LiH³⁺ at a bond length of 2: bounding the mean distance from the nucleus of charge 1 from both sides by a moment bootstrap

An electron moves around two fixed nuclei on the z axis: A, of charge 3, at z = −1, and B, of charge 1, at z = 1. Its distances are a from A and b from B. E is the ground-state energy. In atomic units, without the constant Coulomb energy between A and B,
  H = −∇²/2 + V, with V = −3/a − 1/b.
Take it as known from a trial state that E ≤ −5.00204. The trial state's other means are not bounds, however. The task is to bound the mean distance from the nucleus of charge 1 in the exact state, without a basis set.

The configurations are |a − b| ≤ 2 ≤ a + b. Let c = (a² + b² − 4)/(2ab), the cosine of the angle between the directions to A and B. The lowest state is unique and has no nodes, so it is a function of a and b. With Δ = ∇²,
  |∇a|² = 1, |∇b|² = 1, ∇a·∇b = c, Δa = 2/a, Δb = 2/b.
The quantity to bound is the mean of O = b. In the trial state, which comes from a large variational calculation, this mean is about 2.041 (computed).

Let ψ be the lowest state, ⟨X⟩ the mean of X with weight |ψ|², and g = ∇ ln ψ. For any function f, ⟨f(H − E)⟩ = 0, which after integrating by parts reads
  ⟨f|g|²/2 + f(V − E) − Δf/4⟩ = 0.
For any vector field Y, integrating by parts gives
  ⟨Y·g + div Y/2⟩ = 0,
where div(h∇v) = ∇h·∇v + hΔv. Here Y and ∇f must stay bounded near the charges, have no jumps, and grow at most like a power, so that no boundary term is left. The bootstrap keeps a few of these identities, forgets that they come from a wave function, and allows any probability distribution of the configuration and of g that satisfies them. The bound is the most extreme mean of any allowed distribution. An identity that this distribution already satisfies can't improve it alone. One that it violates may not either, if other distributions tie with it. To prove a bound, add the identities with multipliers, so that f and Y become sums. Completing the square in g gives
  ⟨f(V − E) − Δf/4 + div Y/2 − |Y|²/(2f)⟩ ≤ 0, provided that f ≥ 0.
As f ≥ 0, this stays true with E raised to −5.00204. Call the function in these brackets U. Then if O + U ≥ C everywhere, ⟨O⟩ ≥ C, and if O − U ≤ C everywhere, ⟨O⟩ ≤ C. “Proved” means that this was verified rigorously for all configurations by Bernstein subdivision. Proved bounds are rounded outwards. Limits are for ε → 0⁺, and a vanishing probability can still add to a mean that is large there. The distributions are rounded, so they meet even the kept identities only to within about 3% of their terms.

Each round scans a list of 26 simple identities for single additions, taking each f with its matching Y. It also looks for groups, by adding all the identities up to some degree and, if they gain, dropping the least useful in turn. It sets aside additions that gain too little, are numerically doubtful, or would bring more than 6 new identities or 14 in all. Of the rest it keeps the one with the largest estimate of ln(old gap/new gap)/(n + 1), even if another has a better bound. Here n is the number of identities added, and the gap is to the trial state's mean of O. Any other additions shown are picked afterwards, and only if their bounds are worse and don't nearly tie. The tests on the distributions also come afterwards, and play no part in the choice.

First the lower bound. Start with (1), (2) and (3):
  (1) f = 1: ⟨|g|²⟩/2 − 3⟨1/a⟩ − ⟨1/b⟩ − E = 0.
  (2) Y = ∇a: ⟨∇a·g⟩ + ⟨1/a⟩ = 0.
  (3) Y = ∇b: ⟨∇b·g⟩ + ⟨1/b⟩ = 0.
With f = 0.01 and Y = 0.03∇a + 0.03∇b, ⟨O⟩ ≥ 0.15 is proved.

Round 1. Some of the candidate identities:
  (4) f = a²: ⟨a²|g|²⟩/2 − 3/2 − ⟨a²/b⟩ − 3⟨a⟩ − E⟨a²⟩ = 0.
  (5) Y = a²∇a: ⟨a²∇a·g⟩ + 2⟨a⟩ = 0.
  (6) Y = a²∇b: ⟨a²∇b·g⟩ + ⟨a²/b⟩ + ⟨ac⟩ = 0.
  (7) f = b: ⟨b|g|²⟩/2 − ⟨1/b⟩/2 − 1 − 3⟨b/a⟩ − E⟨b⟩ = 0.
  (8) Y = b∇a: ⟨b∇a·g⟩ + ⟨b/a⟩ + ⟨c⟩/2 = 0.
  (9) Y = b∇b: ⟨b∇b·g⟩ + 3/2 = 0.
  (10) f = b²: ⟨b²|g|²⟩/2 − 3/2 − 3⟨b²/a⟩ − ⟨b⟩ − E⟨b²⟩ = 0.
  (11) Y = b²∇a: ⟨b²∇a·g⟩ + ⟨b²/a⟩ + ⟨bc⟩ = 0.
  (12) Y = b²∇b: ⟨b²∇b·g⟩ + 2⟨b⟩ = 0.
Adding identities to those kept so far would give (computed):
  (4), (5) and (6): ⟨O⟩ ≥ 1.85
  (7), (8) and (9): ⟨O⟩ ≥ 1.59
  (10), (11) and (12): ⟨O⟩ ≥ 1.10
Keep (4), (5) and (6). Leaving one of them out would give, for example (computed):
  (4) and (5) alone: ⟨O⟩ ≥ 0.97
With f = 0.986 + 0.02a² and Y = (3 − 0.3a²)∇a + (0.15 + 0.35a²)∇b, ⟨O⟩ ≥ 1.842 is proved.

Round 2. Some of the candidate identities:
  (13) Y = a∇b: ⟨a∇b·g⟩ + ⟨a/b⟩ + ⟨c⟩/2 = 0.
Adding identities to those kept so far would give (computed):
  (9): ⟨O⟩ ≥ 1.856
  (7): ⟨O⟩ ≥ 1.964
  (13): ⟨O⟩ ≥ 1.935
Keep (7). With f = 0.854 − 0.097b + 0.011a² and Y = (1.98 − 0.17a²)∇a + (0.1295 + 0.18a²)∇b, ⟨O⟩ ≥ 1.962 is proved.

Round 3. Some of the candidate identities:
  (14) f = a²b: ⟨a²b|g|²⟩/2 − ⟨a²/b⟩/2 − 3⟨b⟩/2 − ⟨a²⟩ − 3⟨ab⟩ − ⟨ac⟩ − E⟨a²b⟩ = 0.
  (15) Y = a²b∇a: ⟨a²b∇a·g⟩ + 2⟨ab⟩ + ⟨a²c⟩/2 = 0.
  (16) Y = a²b∇b: ⟨a²b∇b·g⟩ + 3⟨a²⟩/2 + ⟨abc⟩ = 0.
  (17) f = a: ⟨a|g|²⟩/2 − ⟨1/a⟩/2 − 3 − ⟨a/b⟩ − E⟨a⟩ = 0.
  (18) Y = a∇a: ⟨a∇a·g⟩ + 3/2 = 0.
Adding identities to those kept so far would give (computed):
  (11): ⟨O⟩ ≥ 1.966
  (14), (15) and (16): ⟨O⟩ ≥ 2.006
  (13): ⟨O⟩ ≥ 1.978
  (13), (17) and (18): ⟨O⟩ ≥ 1.983
Keep (14), (15) and (16). Leaving one of them out would give, for example (computed):
  (14) and (16) alone: ⟨O⟩ ≥ 1.976
  (14) and (15) alone: ⟨O⟩ ≥ 1.981
With f = 1.8599 − 0.16b − 0.0259a² + 0.045a²b and Y = (4.62 − 0.43a² + 0.3a²b)∇a + (0.154 + 0.42a² − 0.2a²b)∇b, ⟨O⟩ ≥ 2.005 is proved.
The allowed distribution with the smallest ⟨O⟩ is about this one (computed), which no wave function has:
  probability 0.52 at a = 0.43, b = 2.43 (on the axis, on the side of A), with g = −3.15∇a − 0.095∇b
  probability 0.43 at a = 0.53, b = 1.47 (between A and B, on the side of A), with g = −2.83∇a − 0.12∇b
  probability 0.027 at a = 1.85, b = 2.55 (on the side of A), with g = −3.28∇a + 0.088∇b
  probability 0.019 at a = 0.02, b = 1.98 (between A and B, on the side of A), with g = −2.99∇a − 0.1∇b
  probability 0.004 at a = 2.8, b = 0.8 (on the axis, on the side of B), with g = −1.73∇a − 1.21∇b
  probability 0.0058ε at a = 2 + ε, b = ε (at B), with g = −1.65∇a − 1.04∇b

Round 4. Some of the candidate identities, tested on this distribution with E = −5.00204:
  (17) as above.
    Here the left side is 2.32 − 1.49 − 3.00 − 0.29 + 2.57 ≈ 0.11.
  (18) as above.
    Here the left side is −1.54 + 1.50 ≈ −0.04.
  (13) as above.
    Here the left side is −0.238 + 0.292 + 0.046 ≈ 0.100.
  (8) as above.
    Here the left side is −6.15 + 6.05 + 0.05 ≈ −0.05.
  (19) f = ab: ⟨ab|g|²⟩/2 − ⟨a/b⟩/2 − ⟨b/a⟩/2 − ⟨a⟩ − 3⟨b⟩ − ⟨c⟩/2 − E⟨ab⟩ = 0.
    Here the left side is 4.80 − 0.15 − 3.03 − 0.51 − 6.02 − 0.05 + 5.08 ≈ 0.12.
  (20) Y = ab∇a: ⟨ab∇a·g⟩ + 3⟨b⟩/2 + ⟨ac⟩/2 = 0.
    Here the left side is −3.11 + 3.01 + 0.02 ≈ −0.08.
  (21) Y = ab∇b: ⟨ab∇b·g⟩ + 3⟨a⟩/2 + ⟨bc⟩/2 = 0.
    Here the left side is −1.13 + 0.77 + 0.32 ≈ −0.04.
Adding identities to those kept so far would give (computed):
  (13), (17) and (18): ⟨O⟩ ≥ 2.021
  (8): ⟨O⟩ ≥ 2.023
  (19), (20) and (21): ⟨O⟩ ≥ 2.019
  (20): ⟨O⟩ ≥ 2.008
Keep (8). With f = 1.8068 − 0.504b − 0.0735a² + 0.063a²b and Y = (4.597 − 1.1b − 0.53a² + 0.33a²b)∇a + (−0.053 + 0.36a² − 0.16a²b)∇b, ⟨O⟩ ≥ 2.0222 is proved.

Now the upper bound. Start with (1), (2) and (3).
No bound is found with these alone, so the search first adds (10), (11) and (12).
With f = 0.037 + 0.138b² and Y = (0.36 + 0.354b²)∇a + (0.037 + 0.027b²)∇b, ⟨O⟩ ≤ 2.077 is proved.
The allowed distribution with the largest ⟨O⟩ is about this one (computed), which no wave function has:
  probability 0.755 at a = 0.41, b = 2.18 (on the side of A), with g = −2.95∇a − 0.24∇b
  probability 0.23 at a = 0.19, b = 1.81 (between A and B, on the side of A), with g = −3.11∇a − 0.26∇b
  probability 0.008 at a = 2.1, b = 0.1 (on the axis, on the side of B), with g = −9.47∇a − 0.97∇b
  probability 0.007 at a = 0.4, b = 2.4 (on the axis, on the side of A), with g = −2.88∇a − 0.23∇b
  probability 0.19ε at a = 2 + ε, b = ε (at B), with g = −9.73∇a − ∇b

Round 1. Some of the candidate identities, tested on this distribution with E = −5.00204:
  (9) as above.
    Here the left side is −1.77 + 1.50 ≈ −0.27.
  (17) as above.
    Here the left side is 2.58 − 1.54 − 3.00 − 0.72 + 1.87 ≈ −0.81.
  (13) as above.
    Here the left side is −0.604 + 0.715 + 0.087 ≈ 0.198.
  (18) as above.
    Here the left side is −1.26 + 1.50 ≈ 0.24.
  (8) as above.
    Here the left side is −6.31 + 6.25 + 0.09 ≈ 0.03.
Adding identities to those kept so far would give (computed):
  (9), (13) and (17): ⟨O⟩ ≤ 2.059
  (13), (17) and (18): ⟨O⟩ ≤ 2.070
  (18): ⟨O⟩ ≤ 2.074
  (8): ⟨O⟩ ≤ 2.075
Keep (9), (13) and (17). Leaving one of them out would give, for example (computed):
  (9) and (13) alone: ⟨O⟩ ≤ 2.070
  (9) and (17) alone: ⟨O⟩ ≤ 2.063
With f = 0.0973 − 0.008a + 0.106b² and Y = (0.52 + 0.26b²)∇a + (0.172 − 0.04a − 0.15b + 0.054b²)∇b, ⟨O⟩ ≤ 2.0593 is proved.
The allowed distribution with the largest ⟨O⟩ is about this one (computed), which no wave function has:
  probability 0.651 at a = 0.463, b = 1.911 (on the side of A), with g = −3.06∇a − 0.13∇b
  probability 0.27 at a = 0.54, b = 2.54 (on the axis, on the side of A), with g = −2.83∇a − 0.15∇b
  probability 0.069 at a = 0.095, b = 1.905 (between A and B, on the side of A), with g = −3.04∇a − 0.16∇b
  probability 0.01 at a = 2.094, b = 0.094 (on the axis, on the side of B), with g = −6.41∇a − 0.92∇b
  probability 0.41ε at a = ε, b = 2 + ε (at A), with g = −2.99∇a − 0.17∇b

Round 2. Some of the candidate identities, tested on this distribution with E = −5.00204:
  (18) as above.
    Here the left side is −1.53 + 1.50 ≈ −0.03.
  (7) as above.
    Here the left side is 9.4 − 0.3 − 1.0 − 18.5 + 10.3 ≈ −0.1.
  (8) as above.
    Here the left side is −6.22 + 6.16 + 0.08 ≈ 0.02.
  (19) as above.
    Here the left side is 4.43 − 0.22 − 3.08 − 0.47 − 6.19 − 0.08 + 4.81 ≈ −0.80.
  (20) as above.
    Here the left side is −2.91 + 3.09 + 0.07 ≈ 0.25.
  (21) as above.
    Here the left side is −1.02 + 0.71 + 0.23 ≈ −0.08.
Adding identities to those kept so far would give (computed):
  (18): ⟨O⟩ ≤ 2.0566
  (7) and (8): ⟨O⟩ ≤ 2.0575
  (18), (19), (20) and (21): ⟨O⟩ ≤ 2.0446
Keep (18), (19), (20) and (21). Leaving one of them out would give, for example (computed):
  (19), (20) and (21) alone: ⟨O⟩ ≤ 2.0568
  (18), (19) and (20) alone: ⟨O⟩ ≤ 2.0480
  (18), (19) and (21) alone: ⟨O⟩ ≤ 2.0557
With f = 1.52534 − 0.72a + 0.3423ab + 0.04837b² and Y = (4.555 − 2.2a + 1.05ab + 0.146b²)∇a + (0.01914 + 0.23a − 0.03b − 0.04ab + 0.0134b²)∇b, ⟨O⟩ ≤ 2.0448 is proved.
One more round was tried, but did not end in a better proved bound.

Together, 2.0222 ≤ ⟨O⟩ ≤ 2.0448.